Sums of squares for the gap of a 5-state chain with a matrix-product ground state

On an infinite chain with the states |0⟩, |1⟩, |2⟩, |3⟩, |4⟩, Ω has amplitudes ⋯A(s₁)A(s₂)⋯, where
A(0) = [[1,0,0], [0,1,0], [0,0,1]]
A(1) = [[0,2,0], [0,0,−2], [−1,0,0]]
A(2) = [[1,0,0], [0,−2,0], [0,0,2]]
A(3) = [[0,0,2], [1,0,0], [0,1,0]]
A(4) = [[1,0,0], [0,1,0], [0,0,−2]]
In H = Σhᵢ, each h = 3P₁ + 3P₂ + P₃ acts on 2 adjacent sites. The P's project on the spans of these vectors:
P₁: |02⟩ − |20⟩; |04⟩ − |40⟩; |24⟩ − |42⟩; |02⟩ − |24⟩ + |40⟩ − |44⟩; 2|00⟩ − |04⟩ − |44⟩; |02⟩ − |04⟩ + |13⟩ + |22⟩ + |31⟩ − |44⟩; |02⟩ + |04⟩ − 2|13⟩ + |20⟩ + |24⟩ + |31⟩ + |42⟩ + |44⟩; |02⟩ + |04⟩ + 2|13⟩ − |22⟩ − |24⟩ + 2|31⟩ − |42⟩ + |44⟩
P₂: |01⟩ − |10⟩; |12⟩ − |14⟩ + |21⟩ + 2|33⟩; |01⟩ − |12⟩ − |14⟩ − |21⟩ + |33⟩ − 2|41⟩; |01⟩ + |12⟩ + 2|14⟩ − 2|21⟩ + 2|33⟩ − |41⟩
P₃: |03⟩ − |30⟩; |11⟩ + |23⟩ + |32⟩ − |43⟩; |03⟩ + 2|11⟩ + 2|23⟩ − |32⟩ − |34⟩ + |43⟩; |03⟩ + |11⟩ − 2|23⟩ + |30⟩ − 2|32⟩ − 4|34⟩ − 2|43⟩
Bound the bulk gap Δ.

All bounds are rounded outwards (lower ones down, upper ones up). The percentage width comes from the printed bounds.

The entries of A(s₁)A(s₂) give the 2-site states that occur in Ω:
(1,1): |00⟩ + |02⟩ + |04⟩ + 2|13⟩ + |20⟩ + |22⟩ + |24⟩ − 2|31⟩ + |40⟩ + |42⟩ + |44⟩
(1,2): 2|01⟩ + 2|10⟩ − 4|12⟩ + 2|14⟩ + 2|21⟩ + 2|33⟩ + 2|41⟩
(1,3): 2|03⟩ − 4|11⟩ + 2|23⟩ + 2|30⟩ + 4|32⟩ − 4|34⟩ + 2|43⟩
(2,1): |03⟩ + 2|11⟩ − 2|23⟩ + |30⟩ + |32⟩ + |34⟩ + |43⟩
(2,2): |00⟩ − 2|02⟩ + |04⟩ − 2|13⟩ − 2|20⟩ + 4|22⟩ − 2|24⟩ + 2|31⟩ + |40⟩ − 2|42⟩ + |44⟩
(2,3): −2|01⟩ − 2|10⟩ − 4|12⟩ + 4|14⟩ + 4|21⟩ + 2|33⟩ − 2|41⟩
(3,1): −|01⟩ − |10⟩ − |12⟩ − |14⟩ − 2|21⟩ + |33⟩ + 2|41⟩
(3,2): |03⟩ − 2|11⟩ + 2|23⟩ + |30⟩ − 2|32⟩ + |34⟩ − 2|43⟩
(3,3): |00⟩ + 2|02⟩ − 2|04⟩ − 2|13⟩ + 2|20⟩ + 4|22⟩ − 4|24⟩ − 2|31⟩ − 2|40⟩ − 4|42⟩ + 4|44⟩
They span 9 of 25 dimensions. Products of length 2 span all 3×3 matrices and 3 sites have exactly 9 zero-energy states. So on any longer stretch those differ only by their end indices, and Ω is the infinite chain's only one.

The transfer map E(X) = ΣA(s)XA(s)ᵀ is [[3,4,4], [1,6,4], [1,1,9]] on X₁₁,X₂₂,X₃₃ and [[0,−4,2], [1,−5,2], [−2,2,1]] on X₁₂,X₂₃,X₃₁ (likewise transposed). From (x + 4)²(x + 1)²(x − 1)²(x − 2)(x − 5)(x − 11) = 0 its top eigenvalue is λ = 11, with left eigenvector L = diag(1, 2, 6) and right R = diag(1, 1, 1). The next in modulus is 5, so the correlation length is 1.27.

One site has density matrix [[3,0,3,0,−3], [0,6,0,0,0], [3,0,11,0,−9], [0,0,0,4,0], [−3,0,−9,0,9]]/33. A single mode Σₓe^(ikx)(Oₓ − ⟨O⟩)Ω is orthogonal to Ω, so Δ is at most its energy f/S, where f and S are the Fourier sums over all x of ⟨O₀†HOₓ⟩ and of the connected Cₓ = ⟨O₀†Oₓ⟩. Cₓ and S come from unrounded values. The 9 best distinct bounds from the |s⟩⟨t|, with k the best multiple of π/2 or π/3 for each O:
O | ⟨O⟩ | C₀, C₁, C₂ | f | k | S | Δ ≤
|1⟩⟨1| | 2/11 | 18/121, 4/363, 20/3993 | 0.405 − 0.132 cos k | 0 | 206/1089 | 1.45
|1⟩⟨2| | 0 | 1/3, −28/1089, 0.0127 | 0.652 + 0.112 cos k | π | 881/2079 | 1.28
|1⟩⟨4| | 0 | 3/11, −8/363, 80/11979 | 0.521 + 0.0992 cos k | π | 497/1485 | 1.27
|2⟩⟨0| | 1/11 | 10/121, 8/363, 40/3993 | 0.246 + 0.00378 cos k | 0 | 178/1089 | 1.53
|2⟩⟨1| | 0 | 2/11, −28/1089, 0.0127 | 0.479 + 0.0240 cos k | π | 566/2079 | 1.68
|2⟩⟨3| | 0 | 4/33, −20/1089, 0.0134 | 0.3275 + 0.008031 cos k | π | 0.2008 | 1.60
|3⟩⟨0| | 0 | 1/11, 4/363, 4/11979 | 0.1724 + 0.09498 cos k | π | 13/189 | 1.13
|3⟩⟨2| | 0 | 1/3, −20/1089, 0.0134 | 0.583 − 0.0295 cos k | π | 0.413 | 1.49
|3⟩⟨4| | 0 | 3/11, −2/121, 0.00935 | 0.436 − 0.0242 cos k | π | 695/2079 | 1.38
Optimizing a plane wave of one tensor B that replaces the A's on 1, 2, 3 sites (36, 180, 900 parameters, 6 s) gives Δ ≤ 0.279, 0.215, 0.200 at k = π, 0, 0.

Lower bounds. Let εₘ be the least nonzero level of m consecutive terms with open ends. Terms more than 1 apart commute, so their products are ≥ 0, and ‖h‖ ≤ 3. Squaring the block and adding its translates, as Knabe did, then gives Δ ≥ (mεₘ − 3)/(m − 1), which no length below makes positive. More flexibly, a semidefinite program makes Σᵢⱼhᵢhⱼ/(m − |i − j|) − γΣhᵢ/m + Y⊗1 − 1⊗Y ≥ 0 on the block, where Y acts on the excited states of m − 1 terms, within each class of strings that they connect. Over all translates Y cancels and only distant products are missing, so H² ≥ γH and Δ ≥ γ.
m | largest matrix | εₘ ≥ | unknowns in Y | γ | seconds
2 | 47 | 0.1142 | 56 | fails (≈ −1.4) | 0.06
3 | 219 | 0.1350 | 2322 | 0.00148 | 6

What mattered at m = 3. Each version of that inequality is limited by a worst block state (uncertified), whose products at distance 0, 1, … add up to about the best γ, in units of its energy. With Y = 0 it has 18, 53, 29% of its energy on successive terms, whereas Y forces equal shares.
version | % of its energy in the leading parts of h | products by distance | γ
Y = 0 | P₁: 53, P₂: 38, P₃: 9 | 2.822, −3.967, 0.229 | none
no products beyond distance 1 | P₁: 65, P₂: 22, P₃: 13 | 2.745, −3.499 | none
full | P₁: 52, P₂: 26, P₃: 22 | 2.5509, −2.8273, 0.2779 | 0.00148
The best trial state puts 55, 28, 17% of its energy in P₁, P₂, P₃.

So 0.00148 ≤ Δ ≤ 0.200, a width of 99% of the upper bound. A ring of 6 sites has gap 0.209 (uncertified), but these bounds are for the infinite chain.